Matching powers in a factorization for a sextic potential in four dimensions

(a) A particle in four dimensions has H = −∇² + V with V = r⁶/4 − r⁴ − 5r²/2 (ħ²/2m = 1). E₀ is its lowest energy with angular momentum ℓ = 1. Choose the factorization so as to cancel as much of V as possible. Does it give E₀ exactly?
(b) As in (a), with V = 9r⁶/4 − 3r⁴ − 21r²/2.
(c) As in (a), with V = 4r⁶ − 4r⁴ − 29r²/2.

Bounds are rounded outwards (lower ones down, upper ones up). Gaps and percentages come from the rounded numbers as printed.

(a) Writing ψ = rYf(r), with Y a spherical harmonic, makes f a radial function in 6 dimensions, with ∇²f = f″ + 5f′/r and weight r⁵.

For real W(r), integrating ‖f′ + Wf‖² by parts gives H = A†A + U, with A = d/dr + W and U = V + div W − W², where div W = W′ + 5W/r (it is enough to treat f that vanish near r = 0). As A†A ≥ 0, E₀ ≥ inf U, and a number lies under U if the difference can be written with no negative term. Take W = ar³ + br, and cancel the coefficients in U of
  r⁶: 1/4 − a² = 0, take a = 1/2
  r⁴: −2ab − 1 = −b − 1 = 0, so b = −1

With W = r³/2 − r,
  div W = 4r² − 6 and W² = r⁶/4 − r⁴ + r²
  U = r²/2 − 6
  U + 6 = r²/2 ≥ 0
so E₀ ≥ −6, though not with equality, as U isn't constant.

It pays to cancel less. For W = 9r³/20 − 3r/4,
  div W = 18r²/5 − 9/2 and W² = 81r⁶/400 − 27r⁴/40 + 9r²/16
  U = 19r⁶/400 − 13r⁴/40 + 43r²/80 − 9/2
  U + 23/5 = 19r⁶/400 − 13r⁴/40 + 43r²/80 + 1/10 = (r² − 7/2)²(19r²/400 + 3/400) + 13r²/1600 + 13/1600 ≥ 0
so E₀ ≥ −23/5 = −4.6.

Upper bound. The mean energy of any trial state is at least E₀. Take f = φ = r⁷ e^(−3r²/2), so that f′/φ = 7/r − 3r. Averaging over the normalized φ², ⟨rⁿ⁺²⟩/⟨rⁿ⟩ = (n + 20)/6, so ⟨1/r²⟩ = 1/3, ⟨r²⟩ = 10/3, ⟨r⁴⟩ = 110/9 and ⟨r⁶⟩ = 440/9. Then
  kinetic = ⟨9r² − 42 + 49/r²⟩ = 30 − 42 + 49/3 = 13/3
  potential = ⟨r⁶/4 − r⁴ − 5r²/2⟩ = 110/9 − 110/9 − 25/3 = −25/3
and E₀ ≤ 13/3 − 25/3 = −4.

So −4.60 ≤ E₀ ≤ −4.00, a gap of 10% of the height above the bottom of the well (5.95). Numerically (uncertified) E₀ ≈ −4.345. On the same scale the lower bounds −6.00 and −4.60 miss it by 28% and 4.3%, and the upper by 5.8%.

(b) Take W = ar³ + br, and cancel the coefficients in U of
  r⁶: 9/4 − a² = 0, take a = 3/2
  r⁴: −2ab − 3 = −3b − 3 = 0, so b = −1

With W = 3r³/2 − r,
  div W = 12r² − 6 and W² = 9r⁶/4 − 3r⁴ + r²
  U = r²/2 − 6
  U + 6 = r²/2 ≥ 0
so E₀ ≥ −6, though not with equality, as U isn't constant.

It pays to cancel less. For W = 73r³/50 − 22r/25,
  div W = 292r²/25 − 132/25 and W² = 5329r⁶/2500 − 1606r⁴/625 + 484r²/625
  U = 74r⁶/625 − 269r⁴/625 + 507r²/1250 − 132/25
  U + 132/25 = 74r⁶/625 − 269r⁴/625 + 507r²/1250 = (74/625)r²(r² − 269/148)² + 107r²/7400 ≥ 0
so E₀ ≥ −132/25 = −5.28.

Upper bound. Take f = φ = r⁵ e^(−5r²/2), so that f′/φ = 5/r − 5r. Averaging over the normalized φ², ⟨rⁿ⁺²⟩/⟨rⁿ⟩ = (n + 16)/10, so ⟨1/r²⟩ = 5/7, ⟨r²⟩ = 8/5, ⟨r⁴⟩ = 72/25 and ⟨r⁶⟩ = 144/25. Then
  kinetic = ⟨25r² − 50 + 25/r²⟩ = 40 − 50 + 125/7 = 55/7
  potential = ⟨9r⁶/4 − 3r⁴ − 21r²/2⟩ = 324/25 − 216/25 − 84/5 = −312/25
and E₀ ≤ 55/7 − 312/25 = −809/175 < −4.62.

So −5.28 ≤ E₀ ≤ −4.62, a gap of 6.4% of the height above the bottom of the well (10.3). Numerically (uncertified) E₀ ≈ −5.183. On the same scale the lower bounds −6.00 and −5.28 miss it by 7.9% and 0.94%, and the upper by 5.5%.

(c) Take W = ar³ + br, and cancel the coefficients in U of
  r⁶: 4 − a² = 0, take a = 2
  r⁴: −2ab − 4 = −4b − 4 = 0, so b = −1

With W = 2r³ − r,
  div W = 16r² − 6 and W² = 4r⁶ − 4r⁴ + r²
  U = r²/2 − 6
  U + 6 = r²/2 ≥ 0
so E₀ ≥ −6, though not with equality, as U isn't constant.

It pays to cancel less. For W = 49r³/25 − 89r/100,
  div W = 392r²/25 − 267/50 and W² = 2401r⁶/625 − 4361r⁴/1250 + 7921r²/10000
  U = 99r⁶/625 − 639r⁴/1250 + 3879r²/10000 − 267/50
  U + 404/75 = (r² − 5/3)²(99r²/625 + 21/1250) + 39r²/10000 ≥ 0
so E₀ ≥ −404/75 > −5.39.

Upper bound. Take f = φ = r⁴ e^(−5r²/2), so that f′/φ = 4/r − 5r. Averaging over the normalized φ², ⟨rⁿ⁺²⟩/⟨rⁿ⟩ = (n + 14)/10, so ⟨1/r²⟩ = 5/6, ⟨r²⟩ = 7/5, ⟨r⁴⟩ = 56/25 and ⟨r⁶⟩ = 504/125. Then
  kinetic = ⟨25r² − 40 + 16/r²⟩ = 35 − 40 + 40/3 = 25/3
  potential = ⟨4r⁶ − 4r⁴ − 29r²/2⟩ = 2016/125 − 224/25 − 203/10 = −3283/250
and E₀ ≤ 25/3 − 3283/250 = −3599/750 < −4.79.

So −5.39 ≤ E₀ ≤ −4.79, a gap of 5.0% of the height above the bottom of the well (11.9). Numerically (uncertified) E₀ ≈ −5.313. On the same scale the lower bounds −6.00 and −5.39 miss it by 5.8% and 0.65%, and the upper by 4.4%.